Lowest level of a polyomino of 19 squares with free and repulsive walls

· · · A · · ·
· · · B · · ·
· · · C D E F
· G H I J K L
M N O P Q · ·
· R S · · · ·

In the union of these 19 unit squares, a particle has the energy ∫|∇ψ|² + ∮αψ², so that ∂ψ/∂n + αψ = 0 on the boundary. Here α = 3 along the right of Q and the bottom of KL; and α = 0 (free, or Neumann) on every other wall. Bound the lowest eigenvalue λ, in the continuum. Where is the coarse lower bound's slack?

Bounds are rounded outwards (lower ones down, upper ones up). Gaps come from the printed bounds.

A constant ψ gives λ ≤ (3×3)/19 = 9/19. Along a straight run of squares, the energy per unit probability is at least the lowest level of an interval with the same length and end coefficients.

direction | runs | length | α at the ends | level ≥
along x | A, B | 1 | 0, 0 | 0
along x | CDEF | 4 | 0, 0 | 0
along x | GHIJKL | 6 | 0, 0 | 0
along x | MNOPQ | 5 | 0, 3 | 0.0867
along x | RS | 2 | 0, 0 | 0
along y | ABCIP | 5 | 0, 0 | 0
along y | DJQ, GNR, HOS | 3 | 0, 0 | 0
along y | EK, FL | 2 | 0, 3 | 0.4553
along y | M | 1 | 0, 0 | 0

No square's two runs are cheaper than A's, so slicing gives only λ ≥ 0.

From above, try a piecewise bilinear ψ with these corner values:

 ·  ·  · 14 14  ·  ·  ·
 ·  ·  · 13 14  ·  ·  ·
 ·  ·  · 12 11  8  5  4
 · 18 17 13 10  7  4  3
20 19 17 14 10  3  1  1
20 19 18 16  9  2  ·  ·
 · 19 19 18  ·  ·  ·  ·

Summed over A to S, ∫|∇ψ|² = (4 + 28 + 28 + 60 + 60 + 12 + 16 + 76 + 76 + 190 + 112 + 40 + 6 + 16 + 52 + 192 + 300 + 4 + 28)/6 = 650/3 and ∫ψ² = (6808 + 5638 + 4774 + 2946 + 1326 + 582 + 11350 + 8410 + 5008 + 2116 + 562 + 202 + 13692 + 11998 + 9532 + 5496 + 1446 + 12658 + 11356)/36 = 28975/9. The integral of ψ² is 35/3 where α = 3. So λ ≤ 453/5795 ≤ 0.07818.

Hersch's method gives each shared edge its own number p, and adds p∫ψ² over that edge to the energy on one side and −p∫ψ² on the other, which changes nothing in total. Each square then separates into intervals with these Robin coefficients at their ends (α at walls), and λ is at least the lowest square's level. The table gives each interval's two coefficients and its ground state, with rounded constants and coordinates measured within the square, and adds up the exact levels, each rounded down.

square | x ends: ground state | y ends: ground state | level ≥
A | (0, 0): 1 | (0.072, 0): cos(0.265(1−y)) | 0.0703
B | (0, 0): 1 | (0.156, −0.072): cos(0.266y − 0.53) | 0.0707
C | (0, 0.339): cos(0.551x) | (−0.071, −0.156): cosh(0.483y − 0.15) | 0.3039 − 0.2334 = 0.0705
D | (−0.339, 0.406): sinh(0.263(1−x) + 0.77) | (0.147, 0): cos(0.374(1−y)) | −0.0691 + 0.1400 = 0.0709
E | (−0.406, 0.335): cosh(0.460(1−x) + 0.92) | (0.313, 0): cos(0.532(1−y)) | −0.2120 + 0.2829 = 0.0709
F | (−0.335, 0): cosh(0.613(1−x)) | (0.528, 0): cos(0.669(1−y)) | −0.3760 + 0.4468 = 0.0708
G | (0, 0.139): cos(0.364x) | (−0.061, 0): cosh(0.250(1−y)) | 0.1327 − 0.0623 = 0.0704
H | (−0.139, 0.295): cos(0.331x + 0.40) | (−0.038, 0): cosh(0.196(1−y)) | 0.1092 − 0.0385 = 0.0707
I | (−0.295, 0.431): sin(0.0920(1−x) + 0.21) | (−0.007, 0.071): cos(0.249y + 0.028) | 0.0084 + 0.0621 = 0.0705
J | (−0.431, 0.788): sin(0.125(1−x) + 0.16) | (0.24, −0.147): cos(0.237y − 0.79) | 0.0155 + 0.0559 = 0.0714
K | (−0.788, 0.361): cosh(0.907(1−x) + 0.42) | (3, −0.313): sin(0.946y + 0.31) | −0.8226 + 0.8945 = 0.0719
L | (−0.361, 0): cosh(0.639(1−x)) | (3, −0.528): sin(0.693y + 0.23) | −0.4090 + 0.4795 = 0.0705
M | (0, 0.072): cos(0.265x) | (0, 0): 1 | 0.0703
N | (−0.072, 0.1): cos(0.144x + 0.46) | (−0.009, 0.061): cos(0.225y + 0.040) | 0.0206 + 0.0505 = 0.0711
O | (−0.1, 0.331): cos(0.428x + 0.23) | (−0.142, 0.038): cosh(0.337(1−y) + 0.11) | 0.1835 − 0.1133 = 0.0702
P | (−0.331, 0.599): sin(0.253(1−x) + 0.40) | (0, 0.007): cos(0.0836y) | 0.0639 + 0.0069 = 0.0708
Q | (−0.599, 3): sin(0.576(1−x) + 0.19) | (0, −0.24): cosh(0.510y) | 0.3321 − 0.2605 = 0.0716
R | (0, 0.063): cos(0.248x) | (0, 0.009): cos(0.0947y) | 0.0616 + 0.0089 = 0.0705
S | (−0.063, 0): cosh(0.254(1−x)) | (0, 0.142): cos(0.368y) | −0.0644 + 0.1355 = 0.0711

Hence λ ≥ 0.0702, set by O. Subdividing tightens this. Each row below uses the optimal p on its grid for the lower bound, and Rayleigh–Ritz with piecewise biquadratic functions for the upper one. Graded parts grow as 1:3:5:… from both ends.

parts per side | numbers p | functions | lower | upper | gap/upper | time
1 | 25 | 103 | 0.0707 | 0.0738 | 4.2% | 6 ms
2 equal | 126 | 357 | 0.0723 | 0.0736 | 1.8% | 10 ms
4 graded | 556 | 1321 | 0.07305 | 0.07343 | 0.52% | 30 ms
8 graded | 2328 | 5073 | 0.073304 | 0.073401 | 0.13% | 0.1 s
16 graded | 9520 | 19873 | 0.073373 | 0.073398 | 0.034% | 0.6 s

With undivided squares, the best p makes all 19 levels equal, and their Lagrange multipliers act as probabilities. On the best trial state the 19 inequalities have a total slack of 0.073398 − 0.0707 ≈ 0.0027. The shares, uncertified, are:

square | multiplier | trial probability | slack
M | 12.0% | 11.8% | 0.5%
R | 10.9% | 10.9% | 1.2%
N | 10.6% | 10.5% | 1.4%
S | 10.0% | 9.7% | 12.0%
G | 9.7% | 9.7% | 0.6%
O | 8.2% | 8.2% | 6.4%
H | 7.4% | 7.4% | 1.3%
A | 5.8% | 6.0% | <0.1%
B | 5.0% | 5.1% | 5.0%
P | 4.4% | 4.5% | 5.7%
I | 4.2% | 4.3% | 6.2%
C | 4.1% | 4.2% | 8.1%
D | 2.3% | 2.4% | 2.7%
J | 1.8% | 1.8% | 28.8%
Q | 1.2% | 1.3% | 6.7%
E | 1.1% | 1.0% | 1.0%
F | 0.6% | 0.5% | 0.1%
K | 0.5% | 0.5% | 12.2%
L | 0.2% | 0.2% | 0.1%